Ground state of a quantum tree with three Dirichlet ends

The wires are DE, FI, HJ, AO, HO, JO of length 2; CF, DG, FH, JK of length 3; AB, AC, CD of length 6. On each, the Hamiltonian is −d²/dx². At an end marked O, ψ = 0. At the vertices A to K, ψ is continuous and its outgoing slopes add up to zero. Bound the lowest level λ₁.

Bounds are rounded outwards (lower ones down, upper ones up), and the tabulated energies are rounded up. Gaps come from the printed bounds.

The total length is 42, and cutting AB, CD, DE, DG, FI or JK would isolate a part from O, so rearrangement onto an interval with one free end gives λ₁ ≥ π²/7056 ≥ 0.00139.

The torsion function w solves −w″ = 1. Its vertex values, named after the vertices, obey Σ(own − neighbour's)/ℓ = Σℓ/2, summed over a vertex's wires, of lengths ℓ:

5A − B − C = 42
−A + B = 18
−A + 4C − D − 2F = 45
−C + 6D − 3E − 2G = 33
−D + E = 2
−2C + 7F − 2H − 3I = 24
−2D + 2G = 9
−2F + 8H − 3J = 21
−F + I = 2
−3H + 8J − 2K = 21
−2J + 2K = 9

So (A, B, C, D, E, F, G, H, I, J, K) = (1660, 2488, 3880, 6088, 6180, 2851, 6295, 1132, 2943, 796, 1003)/46.

wire | ℓ | w, with x from the first end | maximum | ∫w | ∫w²
AB | 6 | 830/23 + 6x − x²/2 | 1244/23 at B | 6636/23 | 14047
AC | 6 | 830/23 + 254x/23 − x²/2 | 1940/23 at C | 8724/23 | 25154
CD | 6 | 1940/23 + 11x − x²/2 | 3044/23 at D | 15366/23 | 75553
CF | 3 | 1940/23 − 137x/23 − x²/2 | 1940/23 at C | 5100/23 | 16515
DE | 2 | 3044/23 + 2x − x²/2 | 3090/23 at E | 267.4 | 35742
DG | 3 | 3044/23 + 3x − x²/2 | 6295/46 at G | 9339/23 | 54963
FH | 3 | 2851/46 − 252x/23 − x²/2 | 2851/46 at F | 3039/23 | 6169
FI | 2 | 2851/46 + 2x − x²/2 | 2943/46 at I | 126.6 | 8017
HJ | 2 | 566/23 − 61x/23 − x²/2 | 566/23 at H | 42.6 | 915
JK | 3 | 398/23 + 3x − x²/2 | 1003/46 at K | 1401/23 | 1242
AO | 2 | 830/23 − 392x/23 − x²/2 | 830/23 at A | 36.8 | 893
HO | 2 | 566/23 − 260x/23 − x²/2 | 566/23 at H | 25.3 | 420
JO | 2 | 398/23 − 176x/23 − x²/2 | 398/23 at J | 18.0 | 211

For a positive function, the least value of −w″/w is a lower bound (Barta), so λ₁ ≥ 1/max w ≥ 0.007307. As a trial state, w gives λ₁ ≤ ∫w/∫w² ≈ 2673/239841, at most 0.01115.

A bound on λ₂ comes from the trace of the Green function. Between vertices it is the inverse R of the conductance matrix, and 46R has the lower triangle

A: 80
B: 80 356
C: 44 44 176
D: 44 44 176 452
E: 44 44 176 452 544
F: 26 26 104 104 104 143
G: 44 44 176 452 452 104 590
H: 8 8 32 32 32 44 32 56
I: 26 26 104 104 104 143 104 44 235
J: 4 4 16 16 16 22 16 28 22 60
K: 4 4 16 16 16 22 16 28 22 60 198

Setting ψ = 0 at all vertices lowers no level, and reduces Σ1/λₙ by T = Σℓ(Rᵤᵤ + Rᵤᵥ + Rᵥᵥ)/3 = (3096 + 1800 + 4824 + 1269 + 2896 + 4482 + 729 + 1042 + 288 + 954 + 160 + 112 + 120)/138 = 10886/69. It leaves the lowest levels π²/36 and π²/36. So 1/λ₁ ≤ T + 36/π², or λ₁ ≥ 0.006195, and 1/λ₂ ≤ T + 72/π² − 1/0.01115, or λ₂ ≥ 0.0132.

With more digits, the energy of w is 2673.304/239841.5 ≈ 0.011146, and its variance is 42/239841.5 − 0.011146² ≈ 5.09×10⁻⁵. Temple's bound is 0.011146 − 5.09×10⁻⁵/(0.0132 − 0.011146), which leaves nothing. Each further step solves −v″ = w and replaces w by v. The table gives its energy and variance, and Temple's bound both with λ₂ ≥ 0.0132 and with λ₂ ≥ 0.0381, which an exact count of levels proves.

step | upper | variance | lower, with 0.0132 | with 0.0381 | smaller gap/upper | time so far
1 | 0.011147 | 5.09×10⁻⁵ | no bound | 0.00925 | 17% | <1 ms
2 | 0.0102732 | 1.639×10⁻⁶ | 0.009713 | 0.010214 | 0.58% | 2 ms
3 | 0.0102242 | 1.02×10⁻⁷ | 0.0101899 | 0.0102205 | 0.036% | 4 ms
4 | 0.01022089 | 7.0×10⁻⁹ | 0.01021854 | 0.01022063 | 0.0025% | 6 ms